Torsional levels of 3-ethylthiophene

Let φ be the C(also bonded to H and S)–C–C–C dihedral angle of 3-ethylthiophene (SMILES CCc1ccsc1). In cm⁻¹, on 2π-periodic functions,

H = −(d/dφ)F(d/dφ) + V, F = 0.961 + 0.046 cos φ + 0.043 cos 2φ,
V = 186 − 45 cos φ + 111 cos 2φ − 123 cos 3φ − 27 cos 4φ.

V was fitted to MP2/def2-TZVP energies along a relaxed scan (rms error 5 cm⁻¹), and F to the inverse reduced moment of inertia; the rounded numbers define H. Let E₀ < E₁ < … be the levels whose states are even in φ. Bound the ground level E₀ and the spacings above it, and find what they prove about the shape of 3-ethylthiophene. All claims are about this model, not about experiment.

Bounds, including derived ones, the tabulated min U and any figure marked "at least" or "at most", are rounded outwards (lower ones down, upper ones up). Percentages come from the printed numbers.

Between 0° and 180°, V peaks at 48° (270.2) and 180° (438.0). The well at 0° has V = 102.000 and V″ = 1140.00, so its harmonic quantum is √(2·1.05000·1140.00) = 48.929 and its harmonic ground level 126.465. The well at 106° has V = 0.983 and V″ = 1374.53, so its harmonic quantum is √(2·0.911849·1374.53) = 50.067 and its harmonic ground level 26.017.

For any S(φ), Barta's inequality with exp S gives E₀ ≥ min U, where U = V − (FS′)′ − FS′². A cosine series S makes U a polynomial in cos φ, whose minimum is checked by Sturm's theorem.

S = −6.19 cos φ − 5.66 cos 2φ gives U ≈ 104.82 − 121.80 cos φ + 105.17 cos 2φ − 56.43 cos 3φ + 35.62 cos 4φ + 2.98 cos 5φ + 1.38 cos 6φ, with the minima 20.58 at 43° and 20.04 at 107°.

S = −3.606 cos φ − 5.495 cos 2φ + 1.0594 cos 3φ gives a U with the minima 85 at 0°, 25.160 at 97° and 25.160 at 113°.

S = −4.972 cos φ − 6.6918 cos 2φ + 0.6434 cos 3φ − 0.2182 cos 4φ gives a U with the minima 25.353 at 40°, 25.354 at 98° and 25.354 at 114°.

cosines in S | best min U found | distance to the upper bound 25.565795, relative to the zero-point energy 24.6 | time
1 | 0.9 | 100% | 60 ms
2 | 20.0 | 23% | 100 ms
3 | 25.15 | 1.7% | 200 ms
4 | 25.35 | 0.88% | 200 ms
6 | 25.548 | 0.072% | 400 ms
8 | 25.5638 | 0.0081% | 600 ms
12 | 25.565743 | 0.00021% | 1.4 s

Excited levels need another argument. Keep cos mφ for m ≤ M. Within the omitted waves H ≥ 0.911m², and only the first 4 of them couple back, so a finite matrix bounds every level from below. That floor passes E₃ only from m ≈ √(125.5/0.911) = 11.7. The upper ends are Ritz values, and the results after this table use M = 32. Rows that would repeat the one above are left out.

M | E₀ | E₃ | time
8 | [7, 29] | [86, 165] | 9 ms
12 | [25.43, 25.68] | [109, 126] | 10 ms
16 | [25.561, 25.572] | [125.4773, 125.4789] | 10 ms
20 | [25.565778, 25.565823] | [125.478267, 125.478274] | 20 ms
24 | [25.565794, 25.565795] | [125.478270, 125.478271] | 20 ms

In this table Barta's bound with 4 cosines is passed at M = 12. The lowest harmonic level, 26.017, is too high by at least 0.45.

With E₁ in [73.6195, 73.6196], the spacing E₁ − E₀ is 48.053 to 48.054. The same truncation works in the other sector, where the bounds are subtracted before rounding. Among sin mφ, the lowest level is at most 5×10⁻¹⁰ above E₀. E₀ is about 244.6 below the lowest peak, at 48°.

Which levels belong to the well at 0°? A Ritz vector's residual, over the certified distance to the neighbouring levels, bounds the error in any probability (Davis–Kahan), here by 7×10⁻⁵. The weights from 0° to 48°, with its symmetric images, are:

level | energy | weight
E₀ | [25.565794, 25.565795] | ≤ 0.001
E₁ | [73.6195, 73.6196] | ≤ 0.001
E₂ | [119.5187, 119.5188] | ≤ 0.001
E₃ | [125.478270, 125.478271] | ≥ 0.999

So E₃ is the first of these levels to lie mostly in that range, and it is below the well's rim, 270.2. That conformer of 3-ethylthiophene is 99.912 to 99.913 cm⁻¹ above the ground level. Against the well at 106°, the minima alone would say 101.02, and the harmonic levels 100.45.

Gaps and ratios use the printed bounds unless stated. Intermediate decimals and uncertified values are each rounded from full precision, but the harmonic levels and the differences between wells use the printed ones.